Periodic minorants for the fluxonium potential 0.25φ² + 6 cos φ

A Josephson junction shunted by an inductor, at half a flux quantum, has H = 4n² + V in units of its charging energy, with V = 0.25φ² + 6 cos φ. Here n = −i d/dφ, and φ runs over the whole line. Bound the two lowest levels, E₀ and E₁.

Bounds, including those on π² and E₁ − E₀, are rounded outwards (lower ones down, upper ones up). Gaps come from the printed numbers.

Replacing the cosine by −6 leaves an oscillator of frequency 2, so E₀ ≥ −5.00 and E₁ ≥ −3.00. To do better, take a whole number M, put z = cos(φ/M), and keep the first J of the positive terms in φ² = M²[2(1 − z) + (1/3)(1 − z)² + (4/45)(1 − z)³ + …], for |φ| ≤ πM. Neumann cuts at ±πM only lower the levels, so in each parity the lesser of the inner level and the least V outside is a lower bound. With M = 3, V > 16.05 outside, as π² > 9.8, and J = 1 gives V ≥ 24z³ − 22.5z + 4.5 inside. The inner problem's lowest even and odd states ψ have the sign of a factor G, so μₜ = ∫zᵗGψ dφ are moments of a positive measure (Handy and Bessis). Write (H − E)Gh(z) = GR, with primes for d/dz. Then ∫GRψ dφ = 0 is their recursion.
For E₀, with G = 1 and μ₀ = 1:
  R = ((4/9)z² − 4/9)h″ + (4/9)zh′ + (24z³ − 22.5z + 4.5 − E)h
  24μₜ₊₃ − 22.5μₜ₊₁ + [(1/18)(8t² + 81) − E]μₜ − (4/9)t(t − 1)μₜ₋₂ = 0
  μ₃ = (−9 + 2E + 45μ₁)/48
  μ₄ = (−89μ₁ + 18Eμ₁ + 405μ₂)/432
  μ₅ = (−959 + 270E + 6075μ₁ − 1808μ₂ + 288Eμ₂)/6912
At E = −0.71,
  h = −z⁹ + z⁸ + 1.56z⁷ − 0.3z⁶ − 1.43z⁵ − 0.89z⁴ − 0.02z³ + 0.624z² + 0.4142z + 0.10726
  h′ = −9z⁸ + 8z⁷ + 10.92z⁶ − 1.8z⁵ − 7.15z⁴ − 3.56z³ − 0.06z² + 1.248z + 0.4142
  h″ = −72z⁷ + 56z⁶ + 65.52z⁵ − 9z⁴ − 28.6z³ − 10.68z² − 0.12z + 1.248
  R = −24z¹² + 24z¹¹ + 59.94z¹⁰ − 70.91z⁹ − (32189/900)z⁸ + (223091/3750)z⁷ + (997/2250)z⁶ − (1571237/90000)z⁵ + (308251/90000)z⁴ + (238759/225000)z³ − 0.21246z² − (20189/1125000)z + 62369/15000000
R is positive for −1 < z < 1, with minimum 7.8×10⁻⁵ at z ≈ 0.565. As h > 0 too, the local energy E + R/h exceeds E, and E₀ > −0.71 (Barta).
For E₁, with G = sin(φ/6) and μ₀ = 1:
  R = ((4/9)z² − 4/9)h″ + ((8/9)z + 4/9)h′ + (24z³ − 22.5z + 83/18 − E)h
  24μₜ₊₃ − 22.5μₜ₊₁ + [(1/18)(8t² + 8t + 83) − E]μₜ + (4/9)tμₜ₋₁ − (4/9)t(t − 1)μₜ₋₂ = 0
  μ₃ = (−83 + 18E + 405μ₁)/432
  μ₄ = (−8 − 99μ₁ + 18Eμ₁ + 405μ₂)/432
  μ₅ = (−989 + 270E + 5819μ₁ − 2096μ₂ + 288Eμ₂)/6912
At E = −0.7,
  h = z⁷ − 1.9z⁵ − 0.6z⁴ + 0.5z³ + 0.793z² + 0.412z + 0.1046
  h′ = 7z⁶ − 9.5z⁴ − 2.4z³ + 1.5z² + 1.586z + 0.412
  h″ = 42z⁵ − 38z³ − 7.2z² + 3z + 1.586
  R = 24z¹⁰ − 68.1z⁸ + 15.8z⁷ + (2083/36)z⁶ − (24254/1125)z⁵ − (63469/4500)z⁴ + (523111/90000)z³ + (41537/45000)z² − (38479/90000)z + 7597/225000
R is positive for −1 < z < 1, with minimum 0.0016 at z ≈ 0.564. Also h > 0, so E₁ > −0.7.

The table has the best bounds found for other M and J too, each with an exactly checked h. Diagonalization guides the choice of M, E and the highest moment, and the times leave out the lower orders run first. The gap is from E₀'s lower bound to its best upper bound, which is given below, relative to E₁ − E₀ ≈ 0.0790.

M | J | highest moment in either parity | E₀ ≥ | E₁ ≥ | gap | seconds
3 | 1 | 16 | −0.69 | −0.63 | 2.7 | 0.3
3 | 2 | 16 | −0.517 | −0.440 | 0.47 | 0.3
4 | 1 | 20 | −0.60 | −0.53 | 1.5 | 0.4
4 | 3 | 24 | −0.4816 | −0.4028 | 0.022 | 0.6
5 | 4 | 40 | −0.479923 | −0.400948 | 7.0×10⁻⁴ | 2
6 | 6 | 40 | −0.47986776 | −0.40088741 | 3.5×10⁻⁶ | 3

For M = 4 and J = 3 the potential is (2160z⁴ − 16z³ − 2052z² − 528z + 706)/45. Moments up to z⁴, z⁸, z¹², z¹⁶, z²⁰ and z²⁴ give E₀ ≥ −3.8, −1.7, −0.64, −0.492, −0.4820 and −0.4816.

From above, a Gaussian of variance v, and φ times it, have the energies
  1/v + 0.25v + 6 exp(−0.5v)
  3/v + 0.75v + 6(1 − v) exp(−0.5v)

oscillator states of each parity | v | E₀ ≤ | E₁ ≤
1 | 4 | 2.07 | 1.32
4 | 1 | −0.4731 | −0.3997
12 | 1 | −0.47986747 | −0.40088714
45 | 0.8 | −0.47986748 | −0.40088714

So the best bounds put the transition energy E₁ − E₀ in [0.07898007, 0.07898062].